Weighted cluster bounds for the Hubbard model on a chain with triangles, 7-rings and five sites per cell at n = 11/10

Spin-½ electrons move on an infinite one-dimensional lattice with sites A, B, C, D and E in each cell. Each cell's bonds, with the far end's cell offset in brackets, are of four types:
  α: A–D, B–D
  β: B–C, B–E, C–A(1), E–A(1)
  γ: C–E
  δ: A–B(1)
Coordination numbers are 4 for A and B, 3 for C and E, and 2 for D.

  H = −Σ_bonds t T_ij + Σ_sites U d_i,

with T_ij = Σ_σ (c†_iσ c_jσ + h.c.), n_i = n_i↑ + n_i↓ and d_i = n_i↑ n_i↓. Here t = 1 and U = 8. There are n = 11/10 electrons per site, or 11/2 per cell, and e is the ground-state energy per site. How well do clusters of 2 to 8 sites, and stars, bound e from below?

Bounds are rounded outwards (lower ones down, upper ones up), and levels are rounded down unless marked “about”. Unless stated otherwise, gaps and percentages come from the printed numbers.

Single bonds. Sharing each site's terms equally among its bonds writes H − μ Σ n_i, with μ = 8.2, as a sum of two-site operators h.
  α, 2 per cell (1 = A, 2 = D): h = −T_12 + 2 d_1 + 4 d_2 − 2.05 n_1 − 4.1 n_2. With N = 0 to 4 electrons the lowest levels are 0, −4.5071, −7.2068, −6.225 − 0.025√1601 ≥ −7.2254 and −6.3.
  β, 4 per cell (1 = B, 2 = C): h = −T_12 + 2 d_1 + (8/3) d_2 − 2.05 n_1 − (41/15) n_2. The levels are 0, −3.4485, −5.9409, −5.8418 and −4.9.
  γ, 1 per cell (1 = C, 2 = E): h = −T_12 + (8/3)(d_1 + d_2) − (41/15)(n_1 + n_2). The levels are 0, −56/15, −62/15 − (2/3)√13 ≥ −6.5371, −98/15 and −5.6.
  δ, 1 per cell (1 = A, 2 = B): h = −T_12 + 2(d_1 + d_2) − 2.05(n_1 + n_2). The levels are 0, −3.05, −3.1 − √5 ≥ −5.3361, −5.15 and −4.2.
A cell has ⟨Σ n_i⟩ = 5.5, so e ≥ [2 × (−7.2254) + 4 × (−5.9409) − 6.5371 − 5.3361 + 8.2 × 5.5]/5 ≥ −0.9976.

Stars. Give each site its own terms, with μ = 5.5, and half of each of its bonds. Its neighbours then enter through a single orbital 2, with hopping ½√(Σt²).
  A and B: Σt² = 4 × 1², so h = −T_12 + 8 d_1 − 5.5 n_1, with lowest levels 0, −2.75 − 0.25√137 ≥ −5.6762, −6.4007, −4.25 − 0.25√41 ≥ −5.8508 and −3 for N = 0 to 4.
  C and E: Σt² = 3 × 1², so h = −√0.75 T_12 + 8 d_1 − 5.5 n_1, with lowest levels 0, −2.75 − 0.25√133 ≥ −5.6332, −6.2091, −4.25 − 0.25√37 ≥ −5.7707 and −3 for N = 0 to 4.
  D: Σt² = 2 × 1², so h = −√0.5 T_12 + 8 d_1 − 5.5 n_1, with lowest levels 0, −2.75 − 0.25√129 ≥ −5.5895, −6, −4.25 − 0.25√33 ≥ −5.6862 and −3 for N = 0 to 4.
So e ≥ [2 × (−6.4007) + 2 × (−6.2091) − 6.0000 + 5.5 × 5.5]/5 ≥ −0.1940.

Upper bounds come from trial states. Uncorrelated sites, filled at random so as to minimize just the on-site terms, have energy 0.8. A Hartree–Fock state in a doubled cell (local spins up to 0.47, a net spin of 0.06 per site, densities that differ by up to 0.30 on equivalent sites) gives e ≤ 0.3304. Matrix-product states of bond dimension 16, 40 and 100 give e ≤ 0.2443, 0.2220 and 0.2127. A gap is the distance from a lower bound to 0.2127, relative to the energy 0.8 − 0.2127 = 0.5873 gained over the uncorrelated sites.

Anderson's clusters. Averaging a ground state over the lattice's symmetries keeps its energy and gives equivalent terms equal means. The equivalent sites are A ~ B and C ~ E. So if a cluster operator h has the same total coefficient, for each type of term, as one cell of H − μ Σ n_i, then 5e − 5.5μ = ⟨h⟩, which is at least the lowest level λ of h over all sectors of particle number and Sᶻ. Each bound has its own best μ, and a cluster's means refer to a mixture of the lowest states of h with the right density. Several clusters (I, II, …) may share h, and then their λ add. In equal sharing, each of them counts once for every symmetric copy that it has per cell. The table gives the lower bound on e when each total is shared equally, and when the shares are optimized. Sites are named by position, so B1 is site B of cell 1.
row | sites | shape | bonds | largest sector | equal weights | optimized | gap | seconds
(a) | B0 C0 E0; A0 D0 B1 | triangle; path | 2β 1γ; 1α 1δ | 9 | −0.3135 | −0.2405 | 77% | 0.1
(b) | B0 C0 D0 E0; A0 B1 C1 E1 | triangle, one dangling site; triangle, one dangling site | 1α 2β 1γ; 2β 1γ 1δ | 36 | −0.1695 | −0.1324 | 59% | 0.2
(c) | B0 C0 D0 E0; A0 B0 D0 B1 | triangle, one dangling site; path | 1α 2β 1γ; 2α 1δ | 36 | −0.2330 | −0.1343 | 59% | 0.2
(d) | A0 B1 C1 D1 E1 | triangle, two dangling sites | 1α 2β 1γ 1δ | 100 | −0.0848 | 0.0297 | 31% | 0.1
(e) | A0 B1 C1 D1 E1 A2 | two triangles, two dangling sites | 1α 4β 1γ 1δ | 400 | −0.0271 | 0.0741 | 24% | 0.5
(f) | A0 B0 C0 D0 E0 A1 B1 | two triangles, three dangling sites | 2α 4β 1γ 1δ | 1225 | −0.0157 | −0.0011 | 36% | 1
(g) | A0 A1 B1 C1 D1 E1 A2 | two triangles, three dangling sites | 2α 4β 1γ 1δ | 1225 | −0.0004 | 0.0976 | 20% | 2
(h) | A0 B0 C0 D0 E0 A1 B1 D1 | two triangles, two 7-rings | 4α 4β 1γ 1δ | 4900 | 0.0382 | 0.0389 | 30% | 4
(i) | A0 B1 C1 D1 E1 A2 D2 B3 | two triangles, four dangling sites | 2α 4β 1γ 2δ | 4900 | 0.0005 | 0.1062 | 18% | 5
Optimized, (e) with 6 sites beats every equal-weight row. At equal size, optimized (i) beats (h) despite having fewer bonds.

Number the sites as listed, from 1. Row (a) has bonds β 12 13, γ 23 in I and α 12, δ 13 in II. Its optimized weights, at μ = 6.9, round to
  h on I = −4(T_12 + T_13)/2 − T_23 + 7.58 d_1 + 16(d_2 + d_3)/2 − 7.05 n_1 − 13.8(n_2 + n_3)/2.
  h on II = −2 T_12 − T_13 + 6.77 d_1 + 1.65 d_3 + 8 d_2 − 5.64 n_1 − 1.11 n_3 − 6.9 n_2.
With 0, 1, 2, … electrons the lowest levels are about 0.00, −10.34, −19.00, −23.373, −23.372, −21.27, −18.12 on I; 0.00, −8.42, −14.49, −15.781, −15.776, −14.19, −10.88 on II. The proved minima give e ≥ [−23.3729 − 15.7812 + 6.9 × 5.5]/5 ≥ −0.2409. A separate certificate, not shown, has less rounded coefficients, and its own minima over all particle numbers give −0.2405.

Row (d) has bonds α 24, β 23 25, γ 35, δ 12. Its optimized weights, at μ = 6.06, round to
  h = −2 T_24 − 4(T_23 + T_25)/2 − T_35 − T_12 + 0.55 d_1 + 15.45 d_2 + 16(d_3 + d_5)/2 + 8 d_4 − 0.44 n_1 − 11.68 n_2 − 12.12(n_3 + n_5)/2 − 6.06 n_4.
The levels are about 0.00, −13.53, −22.48, −28.29, −32.51, −33.181, −33.181, −32.78, −30.26, −26.93, −20.60. The proved minimum gives e ≥ [−33.1815 + 6.06 × 5.5]/5 = 0.0297.

Row (e) has bonds α 24, β 23 25 36 56, γ 35, δ 12. Its optimized weights, at μ = 6.14, round to
  h = −2 T_24 − 3.15(T_23 + T_25)/2 − 0.85(T_36 + T_56)/2 − T_35 − T_12 + 0.96 d_1 + 13.72 d_2 + 1.32 d_6 + 16(d_3 + d_5)/2 + 8 d_4 − 0.77 n_1 − 10.42 n_2 − 1.09 n_6 − 12.28(n_3 + n_5)/2 − 6.14 n_4.
The levels are about 0.00, −12.17, −20.75, −26.68, −31.41, −32.46, −33.399, −33.400, −33.27, −32.58, −30.04, −27.01, −21.40. The proved minimum gives e ≥ [−33.3999 + 6.14 × 5.5]/5 ≥ 0.0740. A separate certificate with less rounded coefficients gives 0.0741.

Row (i) has bonds α 24 67, β 23 25 36 56, γ 35, δ 12 68. In its certificate, at μ = 6.05, h is the sum over rows of the coefficient times the average of the operators.
operators | equal share | mean at equal shares (uncertified) | optimized coefficient, rounded
d_i on A and B, total 16:
  d_1, d_8 | 1/2 | 0.03 | 0.59
  d_2, d_6 | 1/2 | 0.19 | 15.41
n_i on A and B, total −12.1:
  n_1, n_8 | 1/2 | 1.02 | −0.51
  n_2, n_6 | 1/2 | 1.10 | −11.59
The terms that leave no choice add −2(T_24 + T_67)/2 − 4(T_23 + T_25 + T_36 + T_56)/4 − T_35 − (T_12 + T_68)/2 + 16(d_3 + d_5)/2 + 8(d_4 + d_7)/2 − 12.1(n_3 + n_5)/2 − 6.05(n_4 + n_7)/2.
The levels are about 0.00, −8.59, −16.18, −21.67, −25.82, −29.03, −32.10, −32.42, −32.742, −32.745, −32.748, −32.57, −31.56, −29.93, −27.46, −24.26, −20.50. The proved minimum gives e ≥ [−32.7483 + 6.05 × 5.5]/5 ≥ 0.1053. A separate certificate with less rounded coefficients gives 0.1062. Equal weights let ⟨d_2⟩ exceed ⟨d_1⟩ by 0.16, and the optimum brings both to about 0.16.

Reweighting (i) gains 0.1057, or 50% of its gap at equal weights. By the unrounded bounds of separate runs, reweighting only d_i gives 37% of that gain and only n_i gives 6%.

The gap 0.1065 of (i) splits among the terms of H by the difference of their uncertified means:
term | coefficient per site | mean in the bound | in the best trial state | part of the gap
T_ij on α bonds | −0.4 | 1.0015 | 0.6599 | 0.137
T_ij on β bonds | −0.8 | 0.4431 | 0.4941 | −0.041
T_ij on γ bonds | −0.2 | 0.5514 | 0.4268 | 0.025
T_ij on δ bonds | −0.2 | 0.6627 | 0.5150 | 0.030
d_i on A and B | 3.2 | 0.1620 | 0.1574 | −0.015
d_i on C and E | 3.2 | 0.1288 | 0.1273 | −0.005
d_i on D | 1.6 | 0.1085 | 0.0933 | −0.024

Result: 0.1062 ≤ e ≤ 0.2127, a gap of 18%. The lower bound comes from the separate certificate for row (i). The best mean-field energy found, 0.3304, is too high by 0.1177 to 0.2242.